Exactly solvable pieces for the mixed-spin (3/2, 1) Heisenberg model on the two-sublattice square lattice

Spins 3/2 (A sites) and 1 (B sites) sit on the infinite square lattice. Its 2D cell has two sites (A, B), and B(1,0) is B shifted by (1,0) cells. Each cell's four bonds are equivalent, with J = 1: A–B, A–B(1,0), A–B(0,1), A–B(1,1).
H = Σ J Sᵢ·Sⱼ counts each bond once, with ħ = 1. Bound the ground-state energy per site, e.

Decimal bounds are rounded outwards (lower ones down, upper ones up). Gaps and percentages come from the printed numbers.

Let c be the mean of ⟨S·S⟩ over the bonds. There are 2 bonds per site, so e = 2c. An operator inequality on a small piece, averaged over its symmetry copies, constrains c in any state. Minimizing e under such constraints gives a lower bound. A piece's sites are numbered as listed, and a sum of spins shares its letter with its quantum number.

Single bonds allow −5/2 ≤ c ≤ 3/2 for spins 1 and 3/2, so e ≥ −5, with the optimum c = −5/2.

Stars.
(a) On the four-arm star {B, A, A(−1,0), A(0,−1), A(−1,−1)}, K = S₂+S₃+S₄+S₅ and T = S₁+K give S₁·K = (1/2)T(T+1) − (1/2)K(K+1) − 1, with minimum −7 at (K, T) = (6, 5) (next −6 at (5, 4), then −5 at (4, 3)). Its four bonds give 4c ≥ −7, which the last optimum's −10 violates.
By (a), e = (1/2)(4c) ≥ −7/2, now at c = −7/4.

Complete multipartite pieces.
(b) On the square {B(1,0), B(1,1), A, A(1,0)} (opposite corners first), K = S₁+S₂, L = S₃+S₄ and T = K+L give K·L = (1/2)T(T+1) − (1/2)L(L+1) − (1/2)K(K+1), with minimum −8 at (K, L, T) = (2, 3, 1) (next −6 at (2, 2, 0) and (2, 3, 2)). Its four bonds give 4c ≥ −8, which the last optimum's −7 satisfies.
They gain nothing, as c = −7/4 still satisfies the one inequality kept for these pieces.

Trial states give upper bounds.
Put B down and A up in every cell. Then 4 of 4 bonds are antiparallel, so c = −3/2 and e ≤ −3.
On each antiparallel bond, with i up and j down, now apply exp(−2iθ SˣᵢSʸⱼ), and write s = sin θ, u = cos θ. These gates commute, and a partner of spin S shortens a site's mean spin by u^(2S). Summing 2S over a site's partners gives m = 8 (A) and 12 (B). With g = uᵐ⁻¹, a gated bond's ⟨S·S⟩ is multiplied by gᵢgⱼ + s(gᵢ + gⱼ):
  c = −(3/2)u¹⁸ − (3/2)su⁷ − (3/2)su¹¹
At s = 0.1, c ≈ −1.6570 and e ≤ −3.3140.

Each row keeps the pieces above it, except in the last column. Gaps run from the exact fractions above to the −3.3140 of the gated state, relative to its magnitude.
pieces added | inequalities kept for these pieces (the strongest for each left side) | e ≥ | gap | e ≥ from these and single bonds
single bonds | 2 | −5.0000 | 51% | −5.0000
stars | 1 | −3.5000 | 5.6% | −3.5000
complete multipartite pieces | 1 | −3.5000 | 5.6% | −4.0000
The last column also rests on:
  for complete multipartite pieces, e = (1/2)(4c) ≥ −4

So −3.5000 ≤ e ≤ −3.3140.